Closed-walk bounds for the Γ-matrix Kitaev model on a 1/6-depleted kagome lattice, K = (2, 2, 3, 1)

Spins 3/2, each with five anticommuting Hermitian matrices Γ that square to 1, sit on an infinite kagome lattice with 1/6 of its sites removed. Its 2D cell has ten sites (A1, A2, B1, B2, C1 to C4, D1, D2), and B2(−1,0) is B2 shifted by (−1,0) cells. Each cell's 16 bonds form four symmetry classes:
class 1, K₁ = 2: A1–C1, A1–C3, A2–C2, A2–C4 (making three-site paths)
class 2, K₂ = 2: A1–B1, A1–B2, A2–B1, A2–B2(−1,0) (making chains)
class 3, K₃ = 3: C1–D1, C2–D1(0,1), C3–D2, C4–D2(−1,1) (making three-site paths)
class 4, K₄ = 1: B1–C1, B1–C2, B2–C3, B2–C4(1,0) (making three-site paths)
A site uses a different Γ for each of its bonds in H = Σ K ΓᵢΓⱼ. Bound the ground-state energy per site, e, without assuming a flux sector.

Bounds are rounded outwards (lower ones down, upper ones up). Gaps come from the printed bounds.

Kitaev's mapping turns H into free Majorana fermions with conserved bond signs uᵢⱼ = −uⱼᵢ = ±1. For the best signs, e = −⟨|ε|⟩/2, averaged over the eigenvalues ε of Mᵢⱼ = iKuᵢⱼ. Row sums show |ε| ≤ 8. The moments μₙ = ⟨εⁿ⟩ count closed walks, and odd loops cancel against their reverses. Let w₁ be the mean product of iu around these loops, from −1 (π flux) to 1:
w₁: A1–B1–C2–D1(0,1)–C1(0,1)–A1(0,1)–C3(0,1)–D2(0,1)–C4(1,0)–B2, two decagons a cell
With ΣK² = 16 at A1, 10 at B1, 14 at C1 and 18 at D1,
  μ₂ = 72/5
  μ₄ = 1688/5
  μ₆ = 44688/5
  μ₈ = 251576
  μ₁₀ = 36776752/5 + 5184w₁
  μ₁₂ = 1103744624/5 + 559872w₁ + (1679616/5)v
where −1 ≤ v ≤ 1 averages the 30 further loops a cell that 12 steps can trace.

Cauchy–Schwarz gives e ≥ −√μ₂/2 ≥ −1.8974. An even polynomial that touches t = |ε| from above at 2 and 5 uses more:
  5900 + 2211t² − 68t⁴ + t⁶ − 6860t = (t − 2)²(t − 5)²(59 + 14t + t²) ≥ 0.
Averaging gives 6860⟨|ε|⟩ ≤ 118596/5 for any flux. So e ≥ −29649/17150 > −1.7289.

For a trial sector, take u = 1 along each bond as listed, but −1 on A1–B2 and B2–C4(1,0), repeated in every cell. Then w₁ = 1, and this sector has μ₄ = 1688/5 and μ₆ = 44688/5. Hölder's inequality gives e ≤ −√(μ₂³/μ₄)/2 ≤ −1.4870, and polynomials under |ε| of degree 8, 12, 16 and 60 give −1.5911, −1.6335, −1.6505 and −1.6764. An uncertified band sum is −1.6766.

Any even polynomial above |ε| on [0, 8] bounds e from below once every loop is given its worst flux. A linear program picks one of each degree, and Sturm's theorem checks it. The last two columns describe the uncertified optimum, and like the gap they use the loop relations.
degree | loop types | e ≥ | with loop relations | relative gap to −1.6764 | touches at t | w₁
2 | 0 | −1.8974 | −1.8974 | 13% | 3.8 | –
4 | 0 | −1.8306 | −1.8306 | 9.2% | 3.4, 8.0 | –
6 | 0 | −1.7265 | −1.7265 | 3.0% | 2.0, 5.2 | –
8 | 0 | −1.7169 | −1.7169 | 2.4% | 1.9, 5.1, 8.0 | –
10 | 1 | −1.6921 | −1.6921 | 0.94% | 1.4, 4.1, 5.6 | 1
12 | 10 | −1.6903 | −1.6903 | 0.83% | 1.3, 4.0, 5.5, 8.0 | 1
14 | 20 | −1.6843 | −1.6840 | 0.45% | 1.1, 3.2, 4.6, 5.6 | 1
16 | 46 | −1.6840 | −1.6832 | 0.41% | 1.1, 3.1, 4.5, 5.6, 8.0 | 1
18 | 159 | −1.6822 | −1.6796 | 0.19% | 0.9, 2.4, 4.1, 5.0, 5.7 | 1
The 1032 loop relations at degree 18 are among the linear inequalities that follow when two loops' signs fix that of a third.

The best lower bound is the table's entry for degree 18 with loop relations, from a separate polynomial that isn't printed. So −1.6796 ≤ e ≤ −1.6764. At degree 18 with the loop relations, w₁ ≤ −0.3 would force e ≥ −1.6763, so over 35% of those decagons have zero flux. The 0.0032 between the bounds is too wide for this energy argument to fix the sign of w₁.